Handy–Bessis bounds for a linear rotor in the potential −25 cos θ + 40 cos²θ + 2 cos⁴θ, with M = 0

A linear rigid rotor at an angle θ to a field has H = J² + V, with V = −25 cos θ + 40 cos²θ + 2 cos⁴θ, in units of its rotational constant. Its angular momentum about the field is M = 0, and J is not truncated. Bound the lowest level of this sector, E₀.

Bounds, including derived ones, are rounded outwards (lower ones down, upper ones up). Widths and widening factors come from the printed numbers.

Let z = cos θ, with a prime for d/dz. The lowest state has no node, so μₜ = ∫zᵗψ dz are the moments of a positive measure. For a test function h, (H − E)h = R with
  R = (z² − 1)h″ + 2zh′ + (2z⁴ + 40z² − 25z − E)h.
At E = E₀, ∫Rψ dz = 0. Taking h = zᵗ gives
  2μₜ₊₄ + 40μₜ₊₂ − 25μₜ₊₁ + [t(t + 1) − E]μₜ − t(t − 1)μₜ₋₂ = 0
With μ₀ = 1, in terms of E, μ₁, μ₂ and μ₃,
  μ₄ = 0.5E + 12.5μ₁ − 20μ₂
  μ₅ = −μ₁ + 0.5Eμ₁ + 12.5μ₂ − 20μ₃
  μ₆ = 1 − 10E − 250μ₁ + 397μ₂ + 0.5Eμ₂ + 12.5μ₃
  μ₇ = 6.25E + 179.25μ₁ − 10Eμ₁ − 500μ₂ + 394μ₃ + 0.5Eμ₃

Their Hankel matrix must be positive, also when weighted by 1 − z². For instance,
  μ₂μ₄ − μ₃² = 0.5Eμ₂ + 12.5μ₁μ₂ − 20μ₂² − μ₃² ≥ 0
Where that fails, some h has R > 0, which the integral above forbids at E₀. At E = −0.3,
  h = z⁴ − 2z³ − 0.6z² + 1.2z + 0.73
  h′ = 4z³ − 6z² − 1.2z + 1.2
  h″ = 12z² − 12z − 1.2
  R = 2z⁸ − 4z⁷ + 38.8z⁶ − 102.6z⁵ + 47.76z⁴ + 38.4z³ − 16.58z² − 3.49z + 1.419
R is positive for −1 < z < 1, with minimum 0.055 at z ≈ 0.335. As h > 0 too, the local energy E + R/h exceeds E, and E₀ > −0.3 (Barta).
At E = 1.27,
  h = −z⁸ − 20z⁷ + 20z⁶ + 50z⁵ − 18z⁴ − 66z³ − 11z² + 34.1z + 16.72
  h′ = −8z⁷ − 140z⁶ + 120z⁵ + 250z⁴ − 72z³ − 198z² − 22z + 34.1
  h″ = −56z⁶ − 840z⁵ + 600z⁴ + 1000z³ − 216z² − 396z − 22
  R = −2z¹² − 40z¹¹ − 675z⁹ + 1193.27z⁸ + 273.4z⁷ − 1121.4z⁶ + 154.7z⁵ + 306.3z⁴ − 69.18z³ − 19.73z² + 2.893z + 0.7656
R is positive for −1 < z < 1, with minimum 0.13 at z ≈ 0.334. Also h > 0, so E₀ > 1.27.
At E = 6,
  h = z⁴ + 100z³ + 50z² − 100z − 30
  h′ = 4z³ + 300z² + 100z − 100
  h″ = 12z² + 600z + 100
  R = 2z⁸ + 200z⁷ + 140z⁶ + 3775z⁵ − 546z⁴ − 4650z³ + 1288z² + 550z + 80
R is positive for −1 < z < 1, with minimum 29 at z ≈ 0.739. Here h changes sign at z ≈ −0.283 and 0.924. Kept only where h < 0, so that hR < 0, the test function is a trial state of energy below E, so E₀ < 6.
At E = 1.36,
  h = z⁸ + 4z⁷ − 5z⁶ − 13z⁵ + 4.9z⁴ + 17.5z³ + 2.99z² − 9.184z − 4.413
  h′ = 8z⁷ + 28z⁶ − 30z⁵ − 65z⁴ + 19.6z³ + 52.5z² + 5.98z − 9.184
  h″ = 56z⁶ + 168z⁵ − 150z⁴ − 260z³ + 58.8z² + 105z + 5.98
  R = 2z¹² + 8z¹¹ + 30z¹⁰ + 109z⁹ − 219.56z⁸ − 141.44z⁷ + 267.78z⁶ + 18.812z⁵ − 85.39z⁴ + 4.09z³ + 8.1536z² − 0.55276z + 0.02168
R is positive for −1 < z < 1, with minimum 0.0042 at z ≈ 0.530. Here h changes sign at z ≈ −0.709, so E₀ < 1.36.
The table has the best bounds found as more moments are used, each with an exactly checked h. Diagonalization guides the search for E. The interval's width is relative to the first excitation energy in this sector, E₁ − E₀ ≈ 10.5.

moments up to | matrix size | E₀ | width | seconds
z⁴ | 3 | [−4.0, 67.3] | 6.8 | 0.03
z⁶ | 4 | [−2.6, 16.1] | 1.8 | 0.03
z⁸ | 5 | [0.1, 4.4] | 0.41 | 0.03
z¹⁰ | 6 | [0.98, 1.66] | 0.065 | 0.03
z¹² | 7 | [1.286, 1.350] | 0.0061 | 0.05
z¹⁴ | 8 | [1.3162, 1.3194] | 3.0×10⁻⁴ | 0.06
z¹⁶ | 9 | [1.317661, 1.317728] | 6.4×10⁻⁶ | 0.06
z²⁰ | 11 | [1.3176975, 1.3176978] | 2.9×10⁻⁸ | 0.07

With moments up to z¹⁰: leaving out the matrix weighted by 1 − z² widens the interval to [0.93, 1.9], by a factor of 1.4.

E₀ is concave in the coefficient of z in V, with slope ⟨z⟩. The same method gives E₀ ≥ 0.969561 at −26 and E₀ ≥ 1.652039 at −24. The chords to E₀ ≤ 1.3176978 at −25 put ⟨z⟩ in [0.334, 0.349], and diagonalization gives 0.341.

Let E* be the lowest level for M = 1. With test functions (1 − z²)^(1/2) h,
  R = (z² − 1)h″ + 4zh′ + (2z⁴ + 40z² − 25z + 2 − E)h
  2μₜ₊₄ + 40μₜ₊₂ − 25μₜ₊₁ + [(t + 1)(t + 2) − E]μₜ − t(t − 1)μₜ₋₂ = 0
  μ₄ = −1 + 0.5E + 12.5μ₁ − 20μ₂
  μ₅ = −3μ₁ + 0.5Eμ₁ + 12.5μ₂ − 20μ₃
  μ₆ = 21 − 10E − 250μ₁ + 394μ₂ + 0.5Eμ₂ + 12.5μ₃
At E = 2.5,
  h = z⁶ + 10z⁵ − 3z⁴ − 21z³ − 2.2z² + 12.8z + 6.79
  h′ = 6z⁵ + 50z⁴ − 12z³ − 63z² − 4.4z + 12.8
  h″ = 30z⁴ + 200z³ − 36z² − 126z − 4.4
  R = 2z¹⁰ + 20z⁹ + 34z⁸ + 333z⁷ − 320.9z⁶ − 344.4z⁵ + 338.08z⁴ − 0.5z³ − 33.3z² + 1.05z + 1.005
R is positive for −1 < z < 1, with minimum 0.050 at z ≈ 0.291. Also h > 0, so E* > 2.5.
At E = 2.9,
  h = −z⁶ − 300z⁵ + 130z⁴ + 520z³ + 70z² − 340z − 164
  h′ = −6z⁵ − 1500z⁴ + 520z³ + 1560z² + 140z − 340
  h″ = −30z⁴ − 6000z³ + 1560z² + 3120z + 140
  R = −2z¹⁰ − 600z⁹ + 220z⁸ − 10935z⁷ + 12786.9z⁶ + 5140z⁵ − 6975z⁴ − 458z³ + 1017z² − 74z + 7.6
R is positive for −1 < z < 1, with minimum 4.8 at z ≈ 0.533. Here h changes sign at z ≈ −0.640, so E* < 2.9.
Moments up to z²⁰ put E* in [2.6894774, 2.6894776], and E* − E₀ in [1.3717796, 1.3717801].